Certifying the spin gap of a seven-site cluster with 14 bonds in the Hubbard model

The seven sites have one orbital each, and the 14 bonds are 1–2–…–7, 1–4, 1–7, 2–5, 2–6, 2–7, 3–6, 4–6 and 4–7. The Hamiltonian is H = −t Σ hᵢⱼ + U Σ nᵢ↑nᵢ↓, where hᵢⱼ = Σσ (c†ᵢσ cⱼσ + h.c.) hops along a bond. Here t = 1 and U = 2, so energies are in units of t.

For four electrons in this finite lattice model, E(S) is the lowest energy with total spin S. Which spin lies lowest, and by how much?

Bounds are rounded outwards (lower ones down, upper ones up). Gaps and percentages come from the rounded numbers.

The one-electron levels are −4.143, −0.772, 0 (twice), 0.546, 1.742 and 2.627, so four free electrons close a shell below a gap of 0.772.

S | multiplets | free electrons | E(S) ≤ (numerical eigenvector)
0 | 196 | −9.83 | −8.825
1 | 210 | −9.06 | −8.429
2 | 35 | −4.92 | −4.915

The trial states suggest Δ = E(1) − E(0) ≈ 0.396, but a positive lower bound on Δ needs a lower bound on E(1) above −8.825. We minimize ⟨H⟩ over moments for which ⟨A†B⟩ is a positive semidefinite matrix, and verify the dual solution in interval arithmetic. The sector enters as ⟨A†Z⟩ = 0 for Z = Σnᵢ − 4 and the total Sᶻ − S and S⁺, which annihilate a multiplet's top state. Moments are averaged over the four permutations of the sites that preserve H. Rung 0 draws A and B from 1, cᵢσ, nᵢ, nᵢ↑nᵢ↓, cᵢ↑cᵢ↓ and the spins Sᵢ, and each later rung adds a family, all together with adjoints, spin-rotated images and i ↔ j.

rung | added | moments | seconds | E(0) ≥ | E(1) ≥ | Δ ≥ | Δ ≤
0 | – | 92 and 165 | 0.08 | −9.832 | −9.059 | −0.234 | 1.403
1 | nᵢ↓cᵢ↑ on the 7 sites | 126 and 233 | 0.08 | −9.053 | −8.489 | 0.336 | 0.624
2 | Sᶻᵢcⱼ↑ + S⁻ᵢcⱼ↓ on the 14 bonds | 335 and 699 | 0.6 | −8.884 | −8.459 | 0.366 | 0.455
3 | Sᶻᵢcₖ↑ + S⁻ᵢcₖ↓ on the 7 pairs i, k two bonds apart | 484 and 1071 | 1.5 | −8.845 | −8.436 | 0.389 | 0.416
4 | nᵢcⱼ↑ on the 14 bonds | 797 and 1767 | 8.1 | −8.836 | −8.431 | 0.394 | 0.407
5 | c†ⱼ↓cᵢ↑cᵢ↓ on the 14 bonds | 1217 and 2653 | 16 | −8.828 | −8.430 | 0.395 | 0.399

Rung 1 is the first to prove Δ > 0, and the last bracket is 1.0% as wide as the expected gap. For the other spins, a certified diagonalization gives E(2) ≥ −4.916. So the ground state is a singlet, and these bounds put every other spin at least 0.395 higher. Here the sectors are small enough for verified Cholesky factorizations of H − E. With the numerical eigenvectors they give −8.8259 ≤ E(0) ≤ −8.8258 and −8.4293 ≤ E(1) ≤ −8.4292, so 0.3965 ≤ Δ ≤ 0.3967. The differences of each rung's two lower bounds, 0.564, 0.425, 0.409, 0.405 and 0.398 from rung 1 on, are only estimates. At rung 4, a rotation-invariant mixture with only ⟨S²⟩ ≥ 2 has 797 moments and gives E(1) ≥ −8.519, a loss of 0.088. Keeping Sᶻ = 1 but dropping the condition on S⁺ gives −8.431, with no loss at these digits.

Some uncertified moments at rung 5, beside the symmetry-averaged trial states', are:

moment | S = 0, optimum | S = 0, trial | S = 1, optimum | S = 1, trial
⟨Sᶻ₁⟩ | 0.000 | 0.000 | 0.214 | 0.214
⟨Sᶻ₂⟩ | 0.000 | 0.000 | −0.008 | −0.008
⟨Sᶻ₃⟩ | 0.000 | 0.000 | 0.335 | 0.335
⟨Sᶻ₆⟩ | 0.000 | 0.000 | 0.043 | 0.043
⟨Sᶻ₇⟩ | 0.000 | 0.000 | 0.090 | 0.090
⟨h₁₂⟩ | 0.575 | 0.575 | 0.537 | 0.537
⟨h₁₇⟩ | 1.479 | 1.482 | 1.027 | 1.027
⟨h₂₃⟩ | 0.495 | 0.495 | 0.499 | 0.499
⟨h₂₆⟩ | 0.726 | 0.726 | 0.763 | 0.763
⟨h₂₇⟩ | 0.706 | 0.706 | 0.689 | 0.689
⟨h₃₆⟩ | 0.997 | 0.998 | 0.764 | 0.764
⟨h₆₇⟩ | 0.120 | 0.117 | 0.427 | 0.427
electrons per orbital at −0.772 | 1.884 | 1.888 | 0.997 | 0.997
electrons per orbital at 0.000 | 0.028 | 0.027 | 0.502 | 0.502
electrons per orbital at 0.546 | 0.057 | 0.055 | 0.007 | 0.007
electrons per orbital at 1.742 | 0.017 | 0.018 | 0.005 | 0.005

For other values of U the first rungs give these lower bounds on Δ.

U | E(0) ≤ | E(1) ≤ | difference | rung 1 | rung 2 | rung 3 | rung 4
−8 | −19.630 | −14.595 | 5.035 | 4.446 | 4.631 | 4.777 | 4.895
−2 | −11.471 | −10.104 | 1.367 | 1.287 | 1.319 | 1.350 | 1.362
1 | −9.262 | −8.717 | 0.545 | 0.527 | 0.535 | 0.542 | 0.544
4 | −8.221 | −7.982 | 0.239 | 0.070 | 0.161 | 0.218 | 0.234
8 | −7.556 | −7.425 | 0.131 | −0.238 | −0.035 | 0.080 | 0.117
16 | −6.987 | −6.907 | 0.080 | −0.525 | −0.183 | −0.012 | 0.051